Two qubits with ZZ coupling, and one mode with transverse coupling

With Pauli matrices X, Y, Z and an untruncated oscillator a, in units of a's quantum,
H = 0.5(Z₁ + Z₂) − 0.5Z₁Z₂ + a†a + 0.8(X₁ − X₂)(a + a†).
Bound the ground energy E from below, by sums of squares and by constraints on the ground state's moments.

Bounds are rounded outwards (lower ones down, upper ones up). Gaps and percentages come from the printed numbers, unless stated otherwise.

H is real and commutes with Z₁Z₂(−1)^(a†a) and the relabelling (2 → 1, 1 → 2, a → −a). A Ritz state with up to 16 quanta gives E ≤ −2.73726, which is S ≈ 1.24 below the uncoupled level at −1.500. Dropping the square A†A with A = 0.8(X₁ − X₂) + a leaves −1.28 + 0.5(Z₁ + Z₂) + 1.28X₁X₂ − 0.5Z₁Z₂, so E ≥ −3.4044, a gap of 0.54 S.

Any other squares A†A may be dropped too, if what remains acts on the qubits alone. Letting A combine a, a† and qubit operators of the same symmetry gives −2.8871, closing 78% of that gap. Further terms in A, the best pair first, with the runners-up in brackets:
Z₁Z₂a and Z₁Z₂a†: −2.8055, 90% closed (in their place, the pair with Y₁Y₂a would reach about −2.8109 and that with X₁X₂a −2.8343).
X₁X₂a and X₁X₂a†: −2.7758, 94% closed (in their place, the pair with Y₁Y₂a would reach about −2.7758 and that with (Z₁a + Z₂a) −2.7888).

Pruned and rounded, such a certificate is H = R + Σ Qᵢⱼvᵢ†vⱼ, with Q positive semidefinite and given by its lower triangle:
v = (X₁ − X₂, X₁Z₂ − Z₁X₂, i(Y₁Z₂ − Z₁Y₂), a, a†, X₁X₂a, X₁X₂a†, Z₁Z₂a, Z₁Z₂a†),
Q = [0.594; 0.188, 0.066; 0.054, 0, 0.054; 0.367, 0.128, 0, 0.25; −0.367, −0.128, 0, −0.25, 0.25; −0.372, −0.12, −0.028, −0.234, 0.234, 0.234; −0.372, −0.12, −0.028, −0.234, 0.234, 0.234, 0.234; 0.005, −0.008, 0.028, −0.016, 0.016, 0, 0, 0.016; 0.005, −0.008, 0.028, −0.016, 0.016, 0, 0, 0.016, 0.016].
Expanding reproduces H's terms with oscillators, here up to adjoints and relabelling:
X₁a: 0.367 − 0.367 + 0.372 + 0.372 + 0.028 + 0.028 = 0.8
a†a: 0.25 + 0.25 + 0.234 + 0.234 + 0.016 + 0.016 = 1
iY₁a: 0.12 − 0.12 + 0.008 − 0.008 = 0
X₁Z₂a: 0.128 − 0.128 = 0
iY₁Z₂a: −0.005 + 0.005 − 0.028 + 0.028 = 0
a²: −0.25 + 0.234 + 0.016 = 0
X₁X₂a²: −0.234 + 0.234 = 0
X₁X₂a†a: −2·0.234 + 2·0.234 = 0
Z₁Z₂a²: −0.016 + 0.016 = 0
Z₁Z₂a†a: −2·0.016 + 2·0.016 = 0
What remains is R = −1.928 + 0.124(Z₁ + Z₂) + 0.828X₁X₂ + 0.348Y₁Y₂ − 0.316Z₁Z₂, whose lowest eigenvalue gives E ≥ −2.788. This short version closes 92% of the first gap.

Allowing every A that is linear in the oscillator is the same as minimizing ⟨H⟩ over moments of degree 2 with all ⟨A†A⟩ ≥ 0, and gives −2.7758. An eigenstate also has ⟨[H, O]⟩ = 0, which that optimum violates. Of the most violated cases, these four gain most, with shares from unrounded bounds:
[H, X₁Z₂a] = −0.8Z₂ + 0.8iX₁Y₂ − iY₁a − X₁Z₂a + iY₁Z₂a + 1.6i(X₁Y₂a² + X₁Y₂a†a) has the mean −0.31. Imposed alone, it closes 53% of what is left.
[H, X₁X₂a²] = 1.6(X₁a − X₂a) − 2X₁X₂a² + i(X₁Y₂a² + Y₁X₂a²) has the mean −0.32. Imposed alone, it closes 19% of what is left.
[H, X₁a] = −0.8 + 0.8X₁X₂ − X₁a + iY₁a − iY₁Z₂a has the mean 0.080. Imposed alone, it closes 19% of what is left.
[H, iY₁a] = −0.8Z₁ + 0.8iY₁X₂ + X₁a − iY₁a − X₁Z₂a − 1.6(Z₁a² + Z₁a†a) has the mean 0.31. Imposed alone, it closes 11% of what is left.
A ground state has ⟨O†[H, O]⟩ ≥ 0 as well, since O cannot lower its energy. One case limits the fourth moment:
O = a²: ⟨1.6(X₁a†²a − X₂a†²a) + 2a†²a²⟩ ≤ 0.

In the table O runs over the products whose commutator fits the degree, and ⟨Oᵢ†[H, Oⱼ]⟩ is a positive matrix.
constraints | moments | lower bound | gap/S | time
degree 2: squares | 19 | −2.7758 | 0.031 | 10 ms
and [H, O] | 19 | −2.7429 | 0.0045 | 10 ms
and O†[H, O] | 19 | −2.7408 | 0.0029 | 30 ms
degree 4: squares alone | 44 | −2.7758 | 0.031 | 30 ms
and O†[H, O] for O = a² | 44 | −2.7472 | 0.0080 | 30 ms
and [H, O] | 44 | −2.7391 | 0.0015 | 20 ms
and O†[H, O] | 44 | −2.73748* | 1.8e-4 | 90 ms
*Proved, but the solver was too inaccurate to tell whether these constraints give more.
Squares of degree 4 alone gain nothing, as their quartic terms cannot cancel. The solver's residuals are bounded with the ground state's ‖aᵏψ‖ ≤ 1.6ᵏ, which follows from taking those powers for O. Maximizing ⟨H⟩ under the last row's constraints gives E ≤ −2.7283 with no trial state.

With ⟨H⟩ held below the Ritz bound, the sixth row encloses these moments of the equal mixture of ground states:
moment | first row's optimum (uncertified) | proved
⟨Z₁⟩ | −0.287 | [−0.32, −0.29]
⟨Z₁Z₂⟩ | 0.251 | [0.19, 0.23]
⟨X₁a⟩ | −1.432 | [−1.43, −1.38]
⟨a²⟩ | 2.292 | [2.21, 2.28]
⟨a†a⟩ | 2.220 | [2.10, 2.21]